Gap at charge neutrality of a Dirac cone in a hexagonal superlattice with plane group p6

In the infinite plane, H = σ·p + U + mσz with p = −i∇ and

U = 0.8 C₁ − 0.4 C₂
m = 0.2
C₁ = cos(2x − y) + cos(x − 2y) + cos(x + y)
C₂ = cos(3x − y) + cos(2x − 3y) + cos(x + 2y)

The coordinates are the phases of the reciprocal basis vectors b₁ and b₂, the second anticlockwise of the first, and energies are in units of ħ|b₁| times the cone's velocity. Reciprocal vectors G = (h, j) have integer entries, and |G|² = h² + hj + j². Number the bands in order as …, −1, 1, …, continuing from the bare cones. Bound Δ = min E₁(k) − max E₋₁(k).

Bounds, including those on ‖W‖ and |k| below, are rounded outwards (lower ones down, upper ones up). Percentages and bounds on Δ come from the printed numbers.

Subdivision bounds the two entries of W = U + mσz: −1.67 ≤ 0.2 + 0.8 C₁ − 0.4 C₂ ≤ 3.21 and −2.07 ≤ −0.2 + 0.8 C₁ − 0.4 C₂ ≤ 2.81. So ‖W‖ ≤ 3.21.

H has no lowest level, so a truncated matrix A gives no bound by itself. In the window |E| < 0.55, and for |k| ≤ 0.578, an omitted wave keeps a margin d = |G| − 0.578 − 3.21 − 0.55. If every d is positive, the omitted block of H − E has an inverse between ±1/d, even while W is being switched on. So by the Schur complement, with N states kept, bands −1 and 1 lie between levels N/2 and N/2 + 1 of A − R and the same levels of A + R, where R = Σ W|p⟩⟨p|W/d over the omitted states. A bound counts only if it falls inside the window. Where a coarse search puts the edges:

states | least d | E₋₁ at Γ, in A | certified | E₁ at Γ, in A | certified
14 | (√3 − 0.578) − 3.76 ≈ −2.61 | −0.2000 | no bound | 0.2000 | no bound
38 | (√7 − 0.578) − 3.76 ≈ −1.69 | 0.0090 | no bound | 0.2033 | no bound
86 | (√13 − 0.578) − 3.76 ≈ −0.73 | 0.0756 | no bound | 0.1968 | no bound
170 | (√25 − 0.578) − 3.76 ≈ 0.66 | 0.1019 | [0.079, 0.143] | 0.2012 | [0.185, 0.224]
242 | (√36 − 0.578) − 3.76 ≈ 1.66 | 0.1056 | [0.1012, 0.1113] | 0.2022 | [0.1997, 0.2053]

In A, E₋₁ is too low with 14, 38 or 86 states, and E₁ is too low with 86 states. The lattice's symmetries, with the spin turned to match, leave 1/6 of the zone, a triangle with corners Γ = (0, 0), K′ = (2/3, −1/3) and K = (1/3, 1/3).

k | bare cones | E₋₁ | E₁
Γ | 0, 0 | [0.101, 0.112] | [0.199, 0.206]
(1/2, 0) | −0.50, 0.50 | [−0.122, −0.105] | [0.426, 0.432]
K′ | −0.58, 0.58 | [−0.142, −0.122] | [0.467, 0.475]

A is affine in k. On a triangle, the top Ritz value of A + R in the centre's states up to band −1 is convex, and so greatest at a corner. Six triangles give E₋₁ ≤ 0.123:

corners | top Ritz value there
Γ, (1/12, −1/24), (1/12, 1/12) | 0.123, 0.102, 0.073
(1/12, −1/24), (1/6, −1/12), (1/12, 1/12) | 0.100, 0.069, 0.077
(1/12, 1/12), (1/6, −1/12), (1/6, 1/6) | 0.064, 0.088, −0.006
(1/6, −1/12), (1/3, −1/6), (1/6, 1/6) | 0.071, 0.001, 0.022
(1/6, 1/6), (1/3, −1/6), K | −0.009, 0.047, −0.097
(1/3, −1/6), K′, K | 0.005, −0.087, −0.047

For E₁, add to A − R a large multiple of the projector on the centre's states up to band −1. By its rank, the least eigenvalue is still at most the level that bounds E₁. That is concave, and so least at a corner. Six triangles give E₁ ≥ 0.188:

corners | least eigenvalue there
Γ, (1/12, −1/24), (1/12, 1/12) | 0.188, 0.208, 0.237
(1/12, −1/24), (1/6, −1/12), (1/12, 1/12) | 0.211, 0.242, 0.233
(1/12, 1/12), (1/6, −1/12), (1/6, 1/6) | 0.246, 0.222, 0.316
(1/6, −1/12), (1/3, −1/6), (1/6, 1/6) | 0.240, 0.309, 0.288
(1/6, 1/6), (1/3, −1/6), K | 0.320, 0.263, 0.438
(1/3, −1/6), K′, K | 0.305, 0.426, 0.379

Conversely, E₋₁ ≥ 0.1012 at Γ and E₁ ≤ 0.2053 there too, so Δ ≤ 0.1041. The slack is the distance to that, as a share of its size. Now bisect the worst cell repeatedly, each half keeping its parent's bound if that is better.

triangles | max E₋₁ ≤ | min E₁ ≥ | Δ ≥ | slack | time
6 + 6 | 0.123 | 0.188 | 0.065 | 38% | 1.2 s
24 + 24 | 0.112 | 0.199 | 0.087 | 16% | 5.6 s

So 0.087 ≤ Δ ≤ 0.1041. Discarding the cells whose bounds rule them out puts the maximum within 0.15 of Γ and the minimum within 0.073 of Γ, up to symmetry.